Weighted cluster bounds for the Hubbard model with exchange on the two-leg ladder at n = 3/4

Spin-½ electrons move on an infinite one-dimensional lattice with sites A and B in each cell. Each cell's bonds, with the far end's cell offset in brackets, are of two types:
  α (legs): A–A(1), B–B(1), with t = 1, J = −1
  β (rungs): A–B, with t = 0.7, J = −0.49
Each site has three bonds.

  H = Σ_bonds [−t T_ij + J S_i·S_j] + Σ_sites U d_i,

with T_ij = Σ_σ (c†_iσ c_jσ + h.c.), n_i = n_i↑ + n_i↓, d_i = n_i↑ n_i↓ and S_i the spin at i. Here U = 16. There are n = 3/4 electrons per site, or 3/2 per cell, and e is the ground-state energy per site. How well do clusters of 2 to 8 sites bound e from below?

Bounds are rounded outwards (lower ones down, upper ones up), and levels are rounded down unless marked “about”; a tiny safety margin can shift even round values. Unless stated otherwise, gaps and percentages come from the printed numbers.

Single bonds. Sharing each site's terms equally among its bonds writes H − μ Σ n_i, with μ = 2.2, as a sum of two-site operators h.
  α, 2 per cell: h = −T_12 − S_1·S_2 + (16/3)(d_1 + d_2) − (11/15)(n_1 + n_2). Its covalent and even ionic singlets form [[−43/60, −2], [−2, 58/15]]. With N = 0 to 4 electrons the lowest levels are 0, −26/15, −103/60, 32/15 and 116/15.
  β, 1 per cell: h = −0.7 T_12 − 0.49 S_1·S_2 + (16/3)(d_1 + d_2) − (11/15)(n_1 + n_2). Its covalent and even ionic singlets form [[−1319/1200, −1.4], [−1.4, 58/15]]. The levels are 0, −43/30, −1.5892, 73/30 and 116/15.
A cell has ⟨Σ n_i⟩ = 1.5, so e ≥ [2 × (−1.7334) − 1.5892 + 2.2 × 1.5]/2 = −0.8780.

Upper bounds come from trial states. Uncorrelated sites, filled at random so as to minimize just the on-site terms, have energy 0. A Hartree–Fock state (local spins up to 0.38, a net spin of 0.38 per site) gives e ≤ −0.6703. Matrix-product states of bond dimension 16, 40 and 100 give e ≤ −0.6503, −0.6655 and −0.6694. A gap is the distance from a lower bound to −0.6703, relative to the energy 0.6703 gained over the uncorrelated sites.

Anderson's clusters. Averaging a ground state over the lattice's symmetries keeps its energy and gives equivalent terms equal means. All sites are equivalent. So if a cluster operator h has the same total coefficient, for each type of term, as one cell of H − μ Σ n_i, then 2e − 1.5μ = ⟨h⟩, which is at least the lowest level λ of h over all sectors of particle number and Sᶻ. Each bound has its own best μ, and a cluster's means refer to a mixture of the lowest states of h with the right density. The table gives the lower bound on e when each total is shared equally, and when the shares are optimized. Sites are named by position, so B1 is site B of cell 1.
row | sites | shape | bonds | largest sector | equal weights | optimized | gap | seconds
(a) | A0 B0 A1 | path | 1α 1β | 9 | −0.9053 | −0.8307 | 24% | <0.1
(b) | A0 B0 A1 B1 | 4-ring | 2α 2β | 36 | −0.8307 | −0.8307 | 24% | <0.1
(c) | A0 A1 B1 A2 | star | 2α 1β | 36 | −0.8952 | −0.8307 | 24% | <0.1
(d) | A0 B0 A1 B1 A2 | 4-ring, one dangling site | 3α 2β | 100 | −0.7839 | −0.7688 | 15% | 0.2
(e) | A0 B0 A1 B1 A2 B2 | two 4-rings | 4α 3β | 400 | −0.7383 | −0.7235 | 7.9% | 0.3
(f) | A0 B0 A1 B1 A2 B2 A3 | two 4-rings, one dangling site | 5α 3β | 1225 | −0.7285 | −0.7050 | 5.2% | 3
(g) | A0 B0 A1 B1 A2 B2 A3 B3 | three 4-rings | 6α 4β | 4900 | −0.7109 | −0.6944 | 3.6% | 4
Optimized, (f) with 7 sites beats every equal-weight row.

Number the sites as listed, from 1. Row (a) has bonds α 13, β 12. Its optimized weights, at μ = 2.08, round to
  h = −2 T_13 − 0.7 T_12 − 2 S_1·S_3 − 0.49 S_1·S_2 + 10.67 d_1 + 10.66 d_2 + 10.67 d_3 − 2.08 n_1 − 0.58 n_2 − 1.5 n_3.
With 0, 1, 2, … electrons the lowest levels are about 0.00, −3.90, −4.781, −4.783, 2.55, 12.56, 23.68. The proved minimum gives e ≥ [−4.7826 + 2.08 × 1.5]/2 = −0.8313. A separate certificate, not shown, has less rounded coefficients, and its own minimum over all particle numbers gives −0.8307.

Row (d) has bonds α 13 24 35, β 12 34. Its optimized weights, at μ = 0.78, round to
  h = −0.67 T_13 − 0.37 T_24 − 0.96 T_35 − 0.28 T_12 − 0.42 T_34 − 0.89 S_1·S_3 − 0.54 S_2·S_4 − 0.57 S_3·S_5 − 0.2 S_1·S_2 − 0.29 S_3·S_4 + 5.46 d_1 + 4.81 d_2 + 12.33 d_3 + 4.83 d_4 + 4.57 d_5 − 0.08 n_1 − 0.05 n_2 − 0.99 n_3 − 0.04 n_4 − 0.4 n_5.
The levels are about 0.00, −1.94, −2.50, −2.708, −2.707, −2.18, 2.00, 6.54, 11.69, 17.32, 28.88. The proved minimum gives e ≥ [−2.7076 + 0.78 × 1.5]/2 = −0.7688.

Row (e) has bonds α 13 24 35 46, β 12 34 56. Its optimized weights, at μ = 0.78, round to
  h = −2(T_13 + T_24 + T_35 + T_46)/4 − 0.3(T_12 + T_56)/2 − 0.4 T_34 − 2(S_1·S_3 + S_2·S_4 + S_3·S_5 + S_4·S_6)/4 − 0.18(S_1·S_2 + S_5·S_6)/2 − 0.31 S_3·S_4 + 15.13(d_1 + d_2 + d_5 + d_6)/4 + 16.87(d_3 + d_4)/2 − 0.45(n_1 + n_2 + n_5 + n_6)/4 − 1.11(n_3 + n_4)/2.
The levels are about 0.00, −1.40, −2.24, −2.56, −2.616, −2.617, −2.18, 1.37, 5.03, 8.87, 12.81, 20.49, 28.88. The proved minimum gives e ≥ [−2.6175 + 0.78 × 1.5]/2 ≥ −0.7238. A separate certificate with less rounded coefficients gives −0.7235.

Row (g) has bonds α 13 24 35 46 57 68, β 12 34 56 78. In its certificate, at μ = 0.77, h is the sum over rows of the coefficient times the average of the operators.
operators | equal share | mean at equal shares (uncertified) | optimized coefficient, rounded
T_ij on α bonds, total −2:
  T_13, T_24, T_57, T_68 | 2/3 | 0.44 | −1.06
  T_35, T_46 | 1/3 | 0.23 | −0.94
T_ij on β bonds, total −0.7:
  T_12, T_78 | 1/2 | 0.53 | −0.15
  T_34, T_56 | 1/2 | 0.47 | −0.55
d_i, total 32:
  d_1, d_2, d_7, d_8 | 1/2 | 0.00 | 15.97
  d_3, d_4, d_5, d_6 | 1/2 | 0.00 | 16.03
S_i·S_j on α bonds, total −2:
  S_1·S_3, S_2·S_4, S_5·S_7, S_6·S_8 | 2/3 | 0.13 | −1.1
  S_3·S_5, S_4·S_6 | 1/3 | 0.14 | −0.9
S_i·S_j on β bonds, total −0.49:
  S_1·S_2, S_7·S_8 | 1/2 | 0.12 | −0.02
  S_3·S_4, S_5·S_6 | 1/2 | 0.13 | −0.47
n_i, total −1.54:
  n_1, n_2, n_7, n_8 | 1/2 | 0.73 | −0.48
  n_3, n_4, n_5, n_6 | 1/2 | 0.77 | −1.06
The levels are about 0.00, −1.09, −1.83, −2.17, −2.39, −2.544, −2.544, −2.544, −2.16, 0.98, 4.55, 8.25, 12.07, 16.02, 20.03, 24.32, 28.92. The proved minimum gives e ≥ [−2.5439 + 0.77 × 1.5]/2 ≥ −0.6945. A separate certificate with less rounded coefficients gives −0.6944. Equal weights let ⟨T_13⟩ exceed ⟨T_35⟩ by 0.21, and the optimum brings both to about 0.39.

Reweighting (g) gains 0.0165, or 41% of its gap at equal weights. By the unrounded bounds of separate runs, reweighting only T_ij gives 46% of that gain, only S_i·S_j gives 9%, only n_i gives 6% and only d_i gives under 1%. Reweighting all but T_ij gives 12%, all but S_i·S_j gives 99%, all but n_i gives 84% and all but d_i gives over 99%.

The gap 0.0241 of (g) splits among the terms of H by the difference of their uncertified means:
term | coefficient per site | mean in the bound | in the best trial state | part of the gap
T_ij on α bonds | −1 | 0.38875 | 0.39114 | −0.0024
T_ij on β bonds | −0.35 | 0.40653 | 0.32967 | 0.0269
d_i | 16 | 0.00000 | 0.00000 | 0.0000
S_i·S_j on α bonds | −1 | 0.13169 | 0.13106 | 0.0006
S_i·S_j on β bonds | −0.245 | 0.12989 | 0.13383 | −0.0010

Result: −0.6944 ≤ e ≤ −0.6703, a gap of 3.6%. The lower bound comes from the separate certificate for row (g).